A rational local energy for a sech-type well in three-dimensional hyperbolic space

(a) A particle in three-dimensional hyperbolic space of curvature −1 has H = −∇² + V with V = −12 sech⁴r (ħ²/2m = 1), where r is the distance from a fixed point. E₀ is its lowest energy. Bound E₀ by Barta's inequality, with a polynomial factor in the positive function, and by a trial state.
(b) As in (a), with V = −36 sech⁴r.
(c) As in (a), with V = −60 sech⁴r.

Bounds are rounded outwards (lower ones down, upper ones up). Gaps and percentages come from the rounded numbers as printed.

(a) The ground state has no node, so work among radial states. Here ∇²ψ = ψ″ + 2ψ′ coth r, with weight sinh²r. Put y = sech²r ∈ (0, 1], so that y′ = −2y tanh r, tanh²r = 1 − y and V = −12y².

If ψ > 0 and U = Hψ/ψ, the energy of any gψ is ∫ψ²(g′² + Ug²) with the same weight, so E₀ ≥ inf U.

Take ψ = φ = sech³r. Then
  ψ′/φ = −3 tanh r
  ∇²ψ/φ = 3 − 12y
  U = −3 + 12y − 12y²
  U + 3 = 12y − 12y² = 12y(1 − y) ≥ 0
so E₀ ≥ −3.

Take ψ = (1 + 5y/3)φ with φ = (sech r)^(7/3). Then
  ψ′/φ = (−7/3 − 65y/9) tanh r
  ∇²ψ/φ = 7/9 + 245y/27 − 1040y²/27
  U = (−7/9 − 245y/27 + 716y²/27 − 20y³)/(1 + 5y/3)
  (3 + 5y)(U + 33/25) = 122/75 − 928y/45 + 716y²/9 − 60y³ = (y − 3/20)²(6503/108 − 60y) + (145/108)(y − 9/20)² ≥ 0
so E₀ ≥ −33/25 = −1.32.

Upper bound. The mean energy of any trial state is at least E₀. The state ψ = (sech r)^a has ⟨yⁿ⁺¹⟩/⟨yⁿ⟩ = 2(a + n − 1)/(2a + 2n + 1), and kinetic energy 3a²/(2a + 1). So ⟨H⟩ = 3a²/(2a + 1) − 48a(a − 1)/((2a + 1)(2a + 3)), which has a minimum near a = 3.03, and a = 3 gives E₀ ≤ 27/7 − 32/7 = −5/7 < −0.714.

A more flexible state does better. Take ψ = (1 + 3y)φ with φ = sech²r, so that ψ′/φ = (−2 − 12y) tanh r. Averaging over the normalized φ², ⟨yⁿ⁺¹⟩/⟨yⁿ⟩ = 2(n + 1)/(2n + 5), so ⟨y⟩ = 2/5, ⟨y²⟩ = 8/35, ⟨y³⟩ = 16/105 and ⟨y⁴⟩ = 128/1155. Then
  norm = ⟨1 + 6y + 9y²⟩ = 1 + 12/5 + 72/35 = 191/35
  kinetic = ⟨4 + 44y + 96y² − 144y³⟩ = 4 + 88/5 + 768/35 − 768/35 = 108/5
  potential = ⟨−12y² − 72y³ − 108y⁴⟩ = −96/35 − 384/35 − 4608/385 = −9888/385
and E₀ ≤ (108/5 − 9888/385)/(191/35) = −1572/2101 < −0.748.

So −1.320 ≤ E₀ ≤ −0.748, a gap of 33% of the binding energy (1.75 below the continuum at 1). Numerically (uncertified) E₀ ≈ −0.7538. On the same scale the lower bounds −3.000 and −1.320 miss it by 128% and 32%, and the upper bounds −0.714 and −0.748 by 2.3% and 0.33%.

(b) Put y = sech²r ∈ (0, 1], so that y′ = −2y tanh r, tanh²r = 1 − y and V = −36y².

Take ψ = φ = (sech r)^(11/2). Then
  ψ′/φ = −(11/2) tanh r
  ∇²ψ/φ = 77/4 − 143y/4
  U = −77/4 + 143y/4 − 36y²
  U + 39/2 = 1/4 + 143y/4 − 36y² = (1 − y)(1/4 + 36y) ≥ 0
so E₀ ≥ −39/2 = −19.5.

Take ψ = (1 + 3y)φ with φ = sech⁵r. Then
  ψ′/φ = (−5 − 21y) tanh r
  ∇²ψ/φ = 15 + 75y − 168y²
  U = (−15 − 75y + 132y² − 108y³)/(1 + 3y)
  (1 + 3y)(U + 33/2) = 3/2 − 51y/2 + 132y² − 108y³ = (1 − y)[108(y − 1/9)² + 1/6] ≥ 0
so E₀ ≥ −33/2 = −16.5.

Take ψ = (1 + 5y/48 + 5y²/3)φ with φ = (sech r)^(29/6). Then
  ψ′/φ = (−29/6 − 205y/288 − 265y²/18) tanh r
  ∇²ψ/φ = 493/36 − 42775y/1728 + 18245y²/192 − 15635y³/108
  U = (−493/36 + 42775y/1728 − 25157y²/192 + 7615y³/54 − 60y⁴)/(1 + 5y/48 + 5y²/3)
  (48 + 5y + 80y²)(U + 141/10) = 292/15 + 45313y/36 − 20645y²/4 + 60920y³/9 − 2880y⁴ = y(y − 2/3)²(26360/9 − 2880y) + (2585/108)(y − 9/10)² + 19/240 + 4y/81 ≥ 0
so E₀ ≥ −141/10 = −14.1.

Upper bound. The state ψ = (sech r)^a has ⟨yⁿ⁺¹⟩/⟨yⁿ⟩ = 2(a + n − 1)/(2a + 2n + 1), and kinetic energy 3a²/(2a + 1). So ⟨H⟩ = 3a²/(2a + 1) − 144a(a − 1)/((2a + 1)(2a + 3)), which has a minimum near a = 6.68, and a = 13/2 gives E₀ ≤ 507/56 − 1287/56 = −195/14 < −13.928.

A more flexible state does better. Take ψ = (1 + y)φ with φ = sech⁶r, so that ψ′/φ = (−6 − 8y) tanh r. Averaging over the normalized φ², ⟨yⁿ⁺¹⟩/⟨yⁿ⟩ = 2(n + 5)/(2n + 13), so ⟨y⟩ = 10/13, ⟨y²⟩ = 8/13, ⟨y³⟩ = 112/221 and ⟨y⁴⟩ = 1792/4199. Then
  norm = ⟨1 + 2y + y²⟩ = 1 + 20/13 + 8/13 = 41/13
  kinetic = ⟨36 + 60y − 32y² − 64y³⟩ = 36 + 600/13 − 256/13 − 7168/221 = 6636/221
  potential = ⟨−36y² − 72y³ − 36y⁴⟩ = −288/13 − 8064/221 − 64512/4199 = −23904/323
and E₀ ≤ (6636/221 − 23904/323)/(41/13) < −13.944.

So −14.100 ≤ E₀ ≤ −13.944, a gap of 1.0% of the binding energy (15.0 below the continuum at 1). Numerically (uncertified) E₀ ≈ −13.9612. On the same scale the lower bounds −19.500, −16.500 and −14.100 miss it by 37%, 17% and 0.93%, and the upper bounds −13.928 and −13.944 by 0.22% and 0.11%.

(c) Put y = sech²r ∈ (0, 1], so that y′ = −2y tanh r, tanh²r = 1 − y and V = −60y².

Take ψ = φ = sech⁷r. Then
  ψ′/φ = −7 tanh r
  ∇²ψ/φ = 35 − 56y
  U = −35 + 56y − 60y²
  U + 39 = 4 + 56y − 60y² = (1 − y)(4 + 60y) ≥ 0
so E₀ ≥ −39.

Take ψ = (1 + 2y)φ with φ = sech⁷r. Then
  ψ′/φ = (−7 − 18y) tanh r
  ∇²ψ/φ = 35 + 70y − 180y²
  U = (−35 − 70y + 120y² − 120y³)/(1 + 2y)
  (1 + 2y)(U + 35) = 120y² − 120y³ = 120y²(1 − y) ≥ 0
so E₀ ≥ −35.

Upper bound, from the last function. Averaging over the normalized φ², ⟨yⁿ⁺¹⟩/⟨yⁿ⟩ = 2(n + 6)/(2n + 15), so ⟨y⟩ = 4/5, ⟨y²⟩ = 56/85, ⟨y³⟩ = 896/1615 and ⟨y⁴⟩ = 768/1615. Then
  norm = ⟨1 + 4y + 4y²⟩ = 1 + 16/5 + 224/85 = 581/85
  kinetic = ⟨49 + 203y + 72y² − 324y³⟩ = 49 + 812/5 + 4032/85 − 290304/1615 = 25543/323
  potential = ⟨−60y² − 240y³ − 240y⁴⟩ = −672/17 − 43008/323 − 36864/323 = −92640/323
and E₀ ≤ (25543/323 − 92640/323)/(581/85) < −30.39.

So −35.00 ≤ E₀ ≤ −30.39, a gap of 16% of the zero-point energy (29.5). Numerically (uncertified) E₀ ≈ −30.544. On the same scale the lower bounds −39.00 and −35.00 miss it by 29% and 15%, and the upper by 0.52%.